Anticommuting sets for seven Pauli strings on two qubits

Each site has a spin ½ with Pauli matrices X, Y, Z, and a string is a product of these. Enclose the lowest eigenvalue E₀ of
  (a) H = X₂ + 4Z₂ − 3X₁X₂ + Z₁X₂ − 2X₁Z₂ + Z₁Y₂ − 4Y₁Y₂
  (b) H = X₂ + Z₂ + X₁X₂ + Z₁X₂ + X₁Z₂ − Z₁Y₂ + Y₁Y₂
  (c) H = 3X₂ + Z₂ + X₁X₂ − 2Z₁X₂ − X₁Z₂ + 4Z₁Y₂ + 2Y₁Y₂

Bounds are rounded outwards (lower ones down, upper ones up). Percentages come from the rounded numbers as printed.

(a) Giving each term its own lowest eigenvalue, E₀ ≥ −16. These terms anticommute:
  X₂ with Z₂, X₁Z₂, Z₁Y₂, Y₁Y₂
  Z₂ with X₁X₂, Z₁X₂, Z₁Y₂, Y₁Y₂
  X₁X₂ with Z₁X₂, X₁Z₂
  Z₁X₂ with Z₁Y₂
  Z₁Y₂ with Y₁Y₂
A sum Σ aP of mutually anticommuting strings squares to Σ a², so it is at least −√(Σ a²). Splitting the terms into such groups,
  X₂ + 4Z₂ + Z₁Y₂ − 4Y₁Y₂ ≥ −√(1 + 16 + 1 + 16) = −√34
  −3X₁X₂ − 2X₁Z₂ ≥ −√(9 + 4) = −√13
  Z₁X₂ ≥ −1
and E₀ ≥ −1 − √13 − √34 ≥ −10.4366.

Putting a = ⟨P⟩ gives Σ⟨P⟩² ≤ 1 on any such set. These inequalities can be added with weights, even where the sets overlap. The weighted sets
  3 × {Z₂, X₁X₂, Z₁X₂}
  4 × {X₁X₂, X₁Z₂}
  8 × {X₂, Z₂, Z₁Y₂, Y₁Y₂}
add up to 8⟨X₂⟩² + 11⟨Z₂⟩² + 7⟨X₁X₂⟩² + 3⟨Z₁X₂⟩² + 4⟨X₁Z₂⟩² + 8⟨Z₁Y₂⟩² + 8⟨Y₁Y₂⟩² ≤ 15. By Cauchy–Schwarz, with each squared coupling divided by its coefficient in that sum,
  ⟨H⟩² ≤ 15·(1/8 + 16/11 + 9/7 + 1/3 + 4/4 + 1/8 + 16/8) = 29215/308,
so E₀ ≥ −9.7393.

For an upper bound, start from the state with X₁X₂ = Y₁Y₂ = 1. With c = cos θ and s = sin θ, U = exp(iθG/2) has U†PU = cP + i·sPG if P anticommutes with G. Apply U in turn for
  G = Y₁X₂, c₁ = 15/17, s₁ = 8/17
  G = Y₁Z₂, c₂ = 15/17, s₂ = −8/17
  G = Y₂, c₃ = 24/25, s₃ = 7/25
  G = X₁, c₄ = 24/25, s₄ = 7/25
Only products of the fixed strings have nonzero means in the starting state, so ⟨X₂⟩ = c₁s₂c₃ + s₁s₃ = −1928/7225, ⟨Z₂⟩ = −s₁c₃ + c₁s₂s₃ = −4104/7225, ⟨X₁X₂⟩ = c₁c₃ + s₁s₂s₃ = 5672/7225, ⟨Z₁X₂⟩ = c₂s₃c₄ = 504/2125, ⟨X₁Z₂⟩ = −s₁s₂c₃ + c₁s₃ = 3321/7225, ⟨Z₁Y₂⟩ = −c₁c₂s₄ = −63/289, ⟨Y₁Y₂⟩ = c₁c₂c₄ = 216/289. This gives ⟨H⟩ = −1928/7225 + 4·(−4104/7225) − 3·(5672/7225) + 504/2125 − 2·(3321/7225) − 63/289 − 4·(216/289) ≤ −8.7838.

Hence −9.7393 ≤ E₀ ≤ −8.7838, a gap of 11% of the trial energy's depth below the spectrum's mean (at 0). Numerically (uncertified) E₀ ≈ −8.8199, so the lower bound has 96% of the slack. In the numerical ground state the sets have Σ⟨P⟩² ≈ 0.99, 0.87, 1.00. Equality in the bound would need, among other things, ⟨Z₁X₂⟩ ≈ −0.51, ⟨X₁Z₂⟩ ≈ 0.77 and ⟨Y₁Y₂⟩ ≈ 0.77, where that state has 0.25, 0.53 and 0.70.

(b) Term by term, E₀ ≥ −7. Grouping the terms,
  X₂ + Z₂ − Z₁Y₂ + Y₁Y₂ ≥ −√(1 + 1 + 1 + 1) = −2
  X₁X₂ + Z₁X₂ ≥ −√(1 + 1) = −√2
  X₁Z₂ ≥ −1
and E₀ ≥ −3 − √2 ≥ −4.4143.

The weighted sets
  4 × {Z₂, X₁X₂, Z₁X₂}
  1 × {X₂, X₁Z₂}
  4 × {X₁X₂, X₁Z₂}
  1 × {Z₂, Z₁X₂, Z₁Y₂}
  7 × {X₂, Z₂, Z₁Y₂, Y₁Y₂}
add up to 8⟨X₂⟩² + 12⟨Z₂⟩² + 8⟨X₁X₂⟩² + 5⟨Z₁X₂⟩² + 5⟨X₁Z₂⟩² + 8⟨Z₁Y₂⟩² + 7⟨Y₁Y₂⟩² ≤ 17. By Cauchy–Schwarz,
  ⟨H⟩² ≤ 17·(1/8 + 1/12 + 1/8 + 1/5 + 1/5 + 1/8 + 1/7) = 14297/840,
so E₀ ≥ −4.1256.

For an upper bound, take the state (unnormalized, with Z = 1 on ↑):
  (2 + i)|↑↑⟩ − 5|↑↓⟩ + (2 − i)|↓↑⟩ + (−3 − i)|↓↓⟩ on sites 1 and 2, with ⟨X₂⟩ = −2/3, ⟨Z₂⟩ = −5/9, ⟨X₁X₂⟩ = −34/45, ⟨X₁Z₂⟩ = −8/15, ⟨Y₁Y₂⟩ = −2/15, ⟨Z₁X₂⟩ = −2/9, ⟨Z₁Y₂⟩ = 4/9
This gives ⟨H⟩ = −2/3 − 5/9 − 34/45 − 2/9 − 8/15 − 4/9 − 2/15 = −149/45 ≤ −3.3111.

Hence −4.1256 ≤ E₀ ≤ −3.3111, a gap of 25% of the trial energy's depth below the spectrum's mean (at 0). Numerically E₀ ≈ −3.3402, so the lower bound has 96% of the slack. In the ground state the sets have Σ⟨P⟩² ≈ 0.90, 0.63, 0.81, 0.58, 0.98. Equality in the bound would need, among other things, ⟨Z₁X₂⟩ ≈ −0.82, ⟨Y₁Y₂⟩ ≈ −0.59 and ⟨X₁Z₂⟩ ≈ −0.82, where that state has −0.22, −0.22 and −0.47.

(c) Term by term, E₀ ≥ −14. Grouping the terms,
  3X₂ + Z₂ + 4Z₁Y₂ + 2Y₁Y₂ ≥ −√(9 + 1 + 16 + 4) = −√30
  X₁X₂ − 2Z₁X₂ ≥ −√(1 + 4) = −√5
  −X₁Z₂ ≥ −1
and E₀ ≥ −1 − √5 − √30 ≥ −8.7133.

The weighted sets
  2 × {Z₂, X₁X₂, Z₁X₂}
  1 × {X₂, X₁Z₂}
  2 × {X₁X₂, X₁Z₂}
  5 × {Z₂, Z₁X₂, Z₁Y₂}
  11 × {X₂, Z₂, Z₁Y₂, Y₁Y₂}
add up to 12⟨X₂⟩² + 18⟨Z₂⟩² + 4⟨X₁X₂⟩² + 7⟨Z₁X₂⟩² + 3⟨X₁Z₂⟩² + 16⟨Z₁Y₂⟩² + 11⟨Y₁Y₂⟩² ≤ 21. By Cauchy–Schwarz,
  ⟨H⟩² ≤ 21·(9/12 + 1/18 + 1/4 + 4/7 + 1/3 + 16/16 + 4/11) = 4607/66,
so E₀ ≥ −8.3549.

For an upper bound, take the state:
  (1 − i)|↑↑⟩ + (−3 − i)|↑↓⟩ + 6|↓↑⟩ + (−4 + 4i)|↓↓⟩ on sites 1 and 2, with ⟨X₂⟩ = ⟨X₁X₂⟩ = −13/20, ⟨Z₂⟩ = ⟨X₁Z₂⟩ = −1/20, ⟨Y₁Y₂⟩ = −1/4, ⟨Z₁X₂⟩ = 11/20, ⟨Z₁Y₂⟩ = −7/10
This gives ⟨H⟩ = 3·(−13/20) − 1/20 − 13/20 − 2·(11/20) + 1/20 + 4·(−7/10) + 2·(−1/4) = −7.

Hence −8.3549 ≤ E₀ ≤ −7, a gap of 19% of the trial energy's depth below the spectrum's mean (at 0). Numerically E₀ ≈ −7.0175, so the lower bound has 99% of the slack. In the ground state the sets have Σ⟨P⟩² ≈ 0.72, 0.45, 0.42, 0.77, 0.97. Equality in the bound would need, among other things, ⟨X₁Z₂⟩ ≈ 0.84, ⟨Y₁Y₂⟩ ≈ −0.46 and ⟨Z₁X₂⟩ ≈ 0.72, where that state has 0.01, −0.22 and 0.54.